Moment hierarchy for the spin-1/2 XXZ model on the bilayer kagome lattice, J = (1, 0.2), Δ = −0.25

Spins 1/2 with Pauli matrices X, Y, Z sit on the infinite bilayer kagome lattice. Its 2D cell has six sites (A1 to A6), and A2(0,1) is A2 shifted by (0,1) cells. Each cell's 15 bonds form two symmetry classes:
class 1, J₁ = 1: A1–A2, A1–A2(0,1), A1–A3, A1–A3(−1,1), A2–A3, A2–A3(−1,0), A4–A5, A4–A5(−1,1), A4–A6, A4–A6(0,1), A5–A6, A5–A6(1,0) (in a layer, making separate nets)
class 2, J₂ = 0.2: A1–A4, A2–A6, A3–A5 (rungs, making dimers)
H = Σ J (XᵢXⱼ + YᵢYⱼ + Δ ZᵢZⱼ) counts each bond once, with Δ = −0.25. Bound the ground-state energy per site, e.

Bounds and proved ranges are rounded outwards (lower ends down, upper ends up), and a tiny safety margin can shift even round values. Gaps and percentages come from the printed numbers.

Let t₁, t₂ be the means of ⟨XX + YY⟩ over each class and z₁, z₂ those of ⟨ZZ⟩ over each class. Then e = 2t₁ + 0.1 t₂ − 0.5 z₁ − 0.025 z₂. Averaged over spin rotations about z, a bond has ⟨XX⟩ = ⟨YY⟩ = t/2. Squares give a first bound. Products are symmetrized, so that anticommuting strings cancel, and a string outside H is bounded by ±1.
Call A1 site 0 and A2, A3, A2(0,1), A3(−1,1), A4 sites 1 to 5, with T₁ = X₀X₁+X₀X₂+X₀X₃+X₀X₄+Y₀Y₁+Y₀Y₂+Y₀Y₃+Y₀Y₄, T₂ = X₀X₅+Y₀Y₅, T₃ = Z₀Z₁+Z₀Z₂+Z₀Z₃+Z₀Z₄ and T₄ = Z₀Z₅. For V = 4.65 + T₁ + 0.11 T₂ − 0.06 T₃ + 0.06 T₄,
  0 ≤ V² = 21.6225 + 9.3 T₁ + 1.023 T₂ − 0.558 T₃ + 0.558 T₄ + T₁² + 0.22 T₁T₂ − 0.12 T₁T₃ + 0.12 T₁T₄ + 0.0121 T₂² − 0.0132 T₂T₃ + 0.0132 T₂T₄ + 0.0036 T₃² − 0.0072 T₃T₄ + 0.0036 T₄².
On average T₁ = 4t₁, T₂ = t₂, T₃ = 4z₁, T₄ = z₂, T₁² ≤ 24 + 4t₁ − 8z₁, T₁T₂ ≤ 8, T₁T₃ = −4t₁, T₁T₄ = 0, T₂² = 2 − 2z₂, T₂T₃ = 0, T₂T₄ = −t₂, T₃² ≤ 12 + 4z₁, T₃T₄ ≥ −4 and T₄² = 1, so 41.68 t₁ + 1.0098 t₂ − 10.2176 z₁ + 0.5338 z₂ ≥ −47.4823.
Multiplying by 0.04798 gives e ≥ −2.27821 + R, with the remainder R = 0.0002 t₁ + 0.05155 t₂ − 0.00976 z₁ − 0.05062 z₂ (rounded away from zero). Since t₁ ≥ −2, t₂ ≥ −2, z₁ ≤ 1 and z₂ ≤ 1, R ≥ −0.16388. So e ≥ −2.4421.

Any state bounds e from above. These repeat a unit along the given cell vectors, perhaps with commuting or disjoint gates on top, so that interval arithmetic can evaluate them on the infinite lattice.
optimized unit | repeated by | e ≤
six unentangled spins | (1,0) (0,1) | −1.1 + 10⁻⁶
six spins with 15 commuting gates exp(−iθSᶻSᶻ), one a bond, in local axes | (1,0) (0,1) | −1.1245
two 12-site clusters | (2,0) (0,2) | −1.1226
two 12-site clusters joined by four 4-site gates | (2,0) (0,2) | −1.1330

The matrix ⟨P†Q⟩ over any list of operators is positive semidefinite in every state. A ground state averaged over symmetries keeps its energy, so entries can be equated under translations and 24 point operations, and many vanish or coincide by spin symmetries and time reversal. Optimizing over the remaining entries, or moments, is a semidefinite program, whose dual certificate is verified in interval arithmetic. The list is centred on A1, with 1 included, and reach is the sum of an operator's sites' distances from the centre, in bonds. For example, with A1, A2, A4, A3 as sites 0 to 3, the matrix's real part includes
P \ Q | X₀ | X₁ | X₂ | iZ₀Y₂ | iZ₀Y₃
X₀ | 1 | (1/2)t₁ | (1/2)t₂ | (1/2)t₂ | (1/2)t₁
X₁ | (1/2)t₁ | 1 | ⟨X₁X₂⟩ | 0 | 0
X₂ | (1/2)t₂ | ⟨X₁X₂⟩ | 1 | −z₂ | 0
iZ₀Y₂ | (1/2)t₂ | 0 | −z₂ | 1 | ⟨X₁X₂⟩
iZ₀Y₃ | (1/2)t₁ | 0 | 0 | ⟨X₁X₂⟩ | 1

rung | operators added (how many) | moments | e ≥ | relative gap to −1.1330 | uncertified t₁, t₂, z₁, z₂ | seconds
1 | X, Y, Z to reach 1 (18); H's own bond strings to reach 1 (15) | 10 | −1.5645 | 38% | −0.77, −1.16, −0.17, −0.17 | <0.1
2 | X, Y, Z to reach 3 (120); H's own bond strings to reach 4 (87) | 262 | −1.2723 | 12% | −0.67, −1.15, −0.33, −0.35 | 0.1
3 | other Pauli strings on bonds to reach 3 (138) | 423 | −1.2442 | 9.8% | −0.65, −0.97, −0.31, −0.25 | 0.3
4 | products of spins two steps apart to reach 2 (180) | 1007 | −1.2328 | 8.8% | −0.63, −1.05, −0.27, −0.30 | 0.9
5 | three-spin products to reach 2 (270) | 1287 | −1.2082 | 6.6% | −0.61, −1.03, −0.23, −0.24 | 2
6 | other Pauli strings on bonds to reach 5 (366); products of spins two steps apart to reach 4 (702); three-spin products to reach 3 (702) | 5724 | −1.1932 | 5.3% | −0.60, −1.04, −0.20, −0.24 | 75
Three-spin products live on connected triples.

Starting from rung 5's −1.2082, each group of operators is either dropped or extended by one shell, and the extensions' gains were used to choose rung 6:
operators | e ≥ if dropped | next reach (how many) | moments | e ≥ if extended
X, Y, Z | −1.2115 | 4 (216) | 2115 | −1.2081
H's own bond strings | −1.2088 | 5 (183) | 1902 | −1.2071
other Pauli strings on bonds | −1.2128 | 4 (174) | 1425 | −1.2081
products of spins two steps apart | −1.2109 | 3 (288) | 1909 | −1.2057
three-spin products | −1.2328 | 3 (702) | 1691 | −1.2004
Dropping three-spin products costs most, 0.0246 or 33% of that rung's gap. Of the extensions that were run, that of three-spin products gains most, 0.0078 or 10% of that rung's gap.

Rung 6 raises the −2.4421 worked out above to −1.1932, with a separate certificate that isn't printed. So −1.1932 ≤ e ≤ −1.1330, which is 0.0330 to 0.0932 below the unentangled state's −1.1. Minimizing and maximizing a mean under rung 5 and e ≤ −1.1330 bounds it too.
symmetry-averaged mean | rung 6, uncertified | best trial state | proved range
t₁ | −0.599 | −0.550 | −0.645 to −0.498
t₂ | −1.036 | −0.907 | −1.580 to 0.121
z₁ | −0.205 | −0.117 | not run
z₂ | −0.244 | 0.000 | −0.602 to 0.437
XX on A1–A5 (2 steps) | 0.197 | not run | −0.088 to 0.299
XX on A1–A2(1,0) (2 steps) | 0.083 | not run | −0.303 to 0.566
XX on A1–A1(1,0) (3 steps) | −0.086 | not run | −0.759 to 0.714
XX on A1–A5(−1,0) (3 steps) | −0.081 | not run | not run
XX on A1–A4(1,0) (4 steps) | 0.079 | not run | not run

At other values of Δ, rung 5 and a state with commuting gates, its repeating unit and angles chosen afresh for each row, give these bounds, beside the rung's uncertified means:
Δ | e ≥ | e ≤ | relative gap | t₁ | t₂ | z₁ | z₂ | XX on A1–A5
−0.85 | −1.7851 | −1.7849 | 0.011% | 0.00 | 0.00 | 1.00 | 1.00 | 0.00
−0.65 | −1.3651 | −1.3649 | 0.015% | 0.00 | 0.00 | 1.00 | 1.00 | 0.00
−0.45 | −1.1302 | −1.1017 | 2.6% | −0.55 | −1.39 | −0.10 | −0.41 | 0.25
−0.05 | −1.3139 | −1.1699 | 12% | −0.63 | −0.84 | −0.27 | −0.19 | 0.18
0.15 | −1.4293 | −1.2311 | 16% | −0.63 | −0.74 | −0.29 | −0.19 | 0.16
0.55 | −1.6744 | −1.3829 | 21% | −0.63 | −0.64 | −0.30 | −0.23 | 0.14